Order of two Bloch levels at Γ in a hexagonal lattice with plane group p3m1

A particle in the infinite continuum has H = −∇² + V, with

V = −0.4 C₁ + 0.5 C₂ + 0.4 C₃
C₁ = cos(2x − y) + cos(x − 2y) + cos(x + y)
C₂ = cos 2x + cos 2y + cos(2x − 2y)
C₃ = sin 2x − sin 2y − sin(2x − 2y)

The coordinates are the phases bᵢ·r of the cell's reciprocal basis, so ∇² = ∂x² + ∂x∂y + ∂y², with energies in units of ħ²b₁²/2m. Reciprocal vectors G = (h, j) have integer entries, and |G|² = h² + hj + j².

At Bloch vector k = (0, 0), sector A is odd under (x, y) → (−x + y, y) and (−y, −x). Sector B is even under (−x + y, y) and (−y, −x). Bound their lowest levels, E_A and E_B, and Δ = E_B − E_A.

Bounds and percentage ranges are rounded outwards (lower limits down, upper ones up), and each term in a sum's upper bound is rounded up. Percentages, and bounds on Δ for this V, come from the printed numbers.

Term by term V ≥ −(0.4×3 + 0.5×3 + 0.4×3) = −3.9, and subdividing the cell proves V ≥ v = −2.99.

Sector A has symmetrized waves of kinetic energy 3, 7, 7, …, of which six are needed.

function | kinetic energy t | mean square
f₁ = sin(2x − y) − sin(x − 2y) − sin(x + y) | 3 | 3/2
f₂ = cos(3x − 2y) − cos(3x − y) − cos(2x − 3y) + cos(2x + y) + cos(x − 3y) − cos(x + 2y) | 7 | 3
f₃ = sin(3x − 2y) + sin(3x − y) − sin(2x − 3y) − sin(2x + y) − sin(x − 3y) − sin(x + 2y) | 7 | 3
f₄ = sin(4x − 2y) − sin(2x − 4y) − sin(2x + 2y) | 12 | 3/2
f₅ = cos(4x − 3y) − cos(4x − y) − cos(3x − 4y) + cos(3x + y) + cos(x − 4y) − cos(x + 3y) | 13 | 3
f₆ = sin(4x − 3y) + sin(4x − y) − sin(3x − 4y) − sin(3x + y) − sin(x − 4y) − sin(x + 3y) | 13 | 3

C₁f₁ = −f₁ + (1/2) f₄
C₂f₁ = −(1/2) f₃ + (1/2) f₆
C₃f₁ = (1/2) f₂ + (1/2) f₅
Vf₁ = 0.4 f₁ + 0.2 f₂ − 0.25 f₃ − 0.2 f₄ + 0.2 f₅ + 0.25 f₆

So f₁ has energy θ = 3 + 0.4 = 3.4, and squared couplings (after normalization) w₂ = 0.2²×2 = 0.08, w₃ = 0.25²×2 = 0.125, w₄ = 0.2² = 0.04, w₅ = 0.2²×2 = 0.08 and w₆ = 0.25²×2 = 0.125. W = V − v is nonnegative with mean 3.39 in f₁, so Cauchy–Schwarz gives W ≥ |Wf₁⟩⟨Wf₁|/⟨f₁, Wf₁⟩ (Aronszajn). This rank-one term lifts the lowest level of −∇² + v from 0.01 to at least E, for any E between that and the next level, 4.01, at which Σ w/(t + v − E) ≤ 3.39²/(E − 0.01) − 3.39. At E = 3.14 the left side is 0.205/0.87 + 0.04/5.87 + 0.205/6.87 ≤ 0.236 + 0.007 + 0.030 = 0.273 and the right is at least 0.281, so E_A ≥ 3.14. V averages 0.2 in f₃, so f₁ + u f₃ has energy (3.4 − u + 14.4 u²)/(1 + 2 u²), and u = 0.065 gives E_A ≤ 3.37.

Sector B starts at t = 0, 1, 1, …, of which four are needed.

function | t | mean square
g₁ = 1 | 0 | 1
g₂ = cos(2x − y) + cos(x − 2y) + cos(x + y) | 3 | 3/2
g₃ = cos 2x + cos 2y + cos(2x − 2y) | 4 | 3/2
g₄ = sin 2x − sin 2y − sin(2x − 2y) | 4 | 3/2

C₁g₁ = g₂
C₂g₁ = g₃
C₃g₁ = g₄
Vg₁ = −0.4 g₂ + 0.5 g₃ + 0.4 g₄

Here θ = 0, and w₂ = 0.4²×(3/2) = 0.24, w₃ = 0.5²×(3/2) = 0.375 and w₄ = 0.4²×(3/2) = 0.24. Now W has mean 2.99, and E = −2 lies between −2.99 and −1.99. The sum is 0.24/2.01 + 0.615/3.01 ≤ 0.120 + 0.205 = 0.325, against 2.99²/0.99 − 2.99 ≥ 6.04, so E_B ≥ −2. V averages 0.5 in g₃, so g₁ + u g₃ has energy (1.5 u + 6.75 u²)/(1 + 1.5 u²), and u = −0.11 gives E_B ≤ −0.08.

So far −5.37 ≤ Δ ≤ −3.22, which already puts B lower. Now let P project on a sector's n functions of least kinetic energy, listed above or not. Ritz's upper bound ignores the rest. Schur's lower bound keeps the couplings to them, but lowers V to −2.99 among them. Aronszajn's lowers W = V + 2.99 ≥ 0 to WP(PWP)⁻¹PW, and also bounds the second level, which Temple's inequality needs.

sector | n | Ritz (upper) | Schur | Aronszajn | Temple | (upper − best lower)/splitting | time
A | 1 | 3.40 | 3.13 | 3.14 | 2.66 | 7.1% | 2 ms
A | 3 | 3.347 | 3.310 | 3.310 | 3.282 | 1.0% | 1 ms
A | 8 | 3.32174 | 3.32153 | 3.32154 | 3.32087 | 0.0054% | 2 ms
A | 19 | 3.32157256 | 3.32157251 | 3.32157251 | 3.32157208 | 1.4×10⁻⁶% | 2 ms
B | 1 | 0.00 | −2.00 | −2.00 | no bound | 54% | 2 ms
B | 3 | 0.00 | −0.93 | −0.73 | no bound | 20% | 2 ms
B | 8 | −0.335 | −0.355 | −0.353 | −0.676 | 0.49% | 2 ms
B | 19 | −0.349363 | −0.349389 | −0.349388 | −0.350689 | 0.00068% | 2 ms

Hence −3.67096056 ≤ Δ ≤ −3.67093551, and B is lower. Among all the levels at this k (uncertified), E_A is band 13 and E_B is band 1.

First-order perturbation theory gives Δ = −3.4. Second order gives 3.4 − 0.205/4 − 0.04/9 − 0.205/10 ≈ 3.32381 for A, which is provably too high, by about 0.061% of |Δ|. For B it gives 0 − 0.24/3 − 0.615/4 ≈ −0.23375, which is provably too high, by 3.1% to 3.2% of |Δ|.

By Hellmann–Feynman, ⟨C⟩ is a level's slope in that term's amplitude. Every term has mean 0 in g₁. The means in the converged states are uncertified, and the last column is proved.

term | mean in f₁ | in state A | in state B | Δ without the term
C₁ | −1 | −0.97 | 1.05 | [−3.10, −3.09]
C₂ | 0 | −0.17 | −0.51 | [−3.55, −3.54]
C₃ | 0 | −0.16 | −0.75 | [−3.55, −3.54]